The Neumann gap of a hexomino

· A · ·
· B C D
E F · ·

With ∂ψ/∂n = 0 on the boundary of these 6 unit squares, the continuum −∇² has λ₁ = 0. Bound λ₂. Refine the bounds with high-order elements.

Bounds are rounded outwards (lower ones down, upper ones up). Widths come from the printed bounds.

Let m be the mean of ψ on a square. Over adjacent pairs, Σ(m − m′)² ≤ ∫|∇ψ|², and the variance within the squares is at most ∫|∇ψ|²/π². Adding the variances between and within them gives 1/λ₂ ≤ 1/a + 1/π², where a is the gap of the squares' graph Laplacian.

The graph is a tree. Join every pair of squares by its path. By Cauchy–Schwarz, 6/a is at most the largest total length of the paths through one link.

link | smaller side | sizes | each side's summed distances to it | total length
BC | CD | 2, 4 | 1, 4 | 2×4 + 4×1 + 2×4 = 20
BF | EF | 2, 4 | 1, 4 | 2×4 + 4×1 + 2×4 = 20
CD | D | 1, 5 | 0, 8 | 5 + 8 = 13
EF | E | 1, 5 | 0, 8 | 5 + 8 = 13
AB | A | 1, 5 | 0, 6 | 5 + 6 = 11

So a ≥ 3/10 and λ₂ ≥ 0.291. The Laplacian has the diagonal (1, 3, 2, 1, 1, 2). With 0.381 taken off it, the pivots are 0.619, 1.00, 0.622, −0.987, 0.619, 0.0070. Only D's is negative, so a > 0.381 and λ₂ ≥ 0.366. From above, try a bilinear ψ with these corner values:

  ·   1   1   ·   ·
  ·  −1   2  13  18
−15  −9  −1  13  18
−14 −12 −10   ·   ·

Summed from A to F, ∫|∇ψ|² = (24 + 388 + 960 + 150 + 118 + 402)/6 = 1021/3, ∫ψ² = (30 + 370 + 2118 + 8724 + 5680 + 2496)/36 = 9709/18 and ∫ψ = 1/4. Without its mean, ψ gives λ₂ ≤ 0.631. On triangles of diameter h, Crouzeix–Raviart elements with Liu's correction, and conforming linear ones, give these lower and upper bounds:

h | edges | lower | upper | width/upper | time
1 | 43 | 0.456 | 0.632 | 28% | 5 ms
1/2 | 158 | 0.499 | 0.567 | 12% | 10 ms
1/4 | 604 | 0.517 | 0.544 | 5.0% | 20 ms
1/8 | 2360 | 0.5251 | 0.5352 | 1.9% | 70 ms (also bounding λ₃ to λ₆)

The finest mesh also proves λ₃ ≥ ρ = 0.891. For a normalized trial state u of energy Λ < ρ and a field σ with div σ = −Λu and σ·n = 0 on the walls, let η² = ∫|σ − ∇u|². Lehmann–Goerisch gives 1/λ₂ ≤ 1/Λ + ρη²/(Λ²(ρ − Λ)).

degree | triangles | η² | lower | upper Λ | width/upper | time
2 | 24 | 0.0184 | 0.499 | 0.543 | 8.1% | 8 ms
3 | 96, graded | 0.00024 | 0.52954 | 0.53014 | 0.11% | 20 ms
4 | 168, graded | 7.1×10⁻⁶ | 0.529948 | 0.529966 | 0.0034% | 30 ms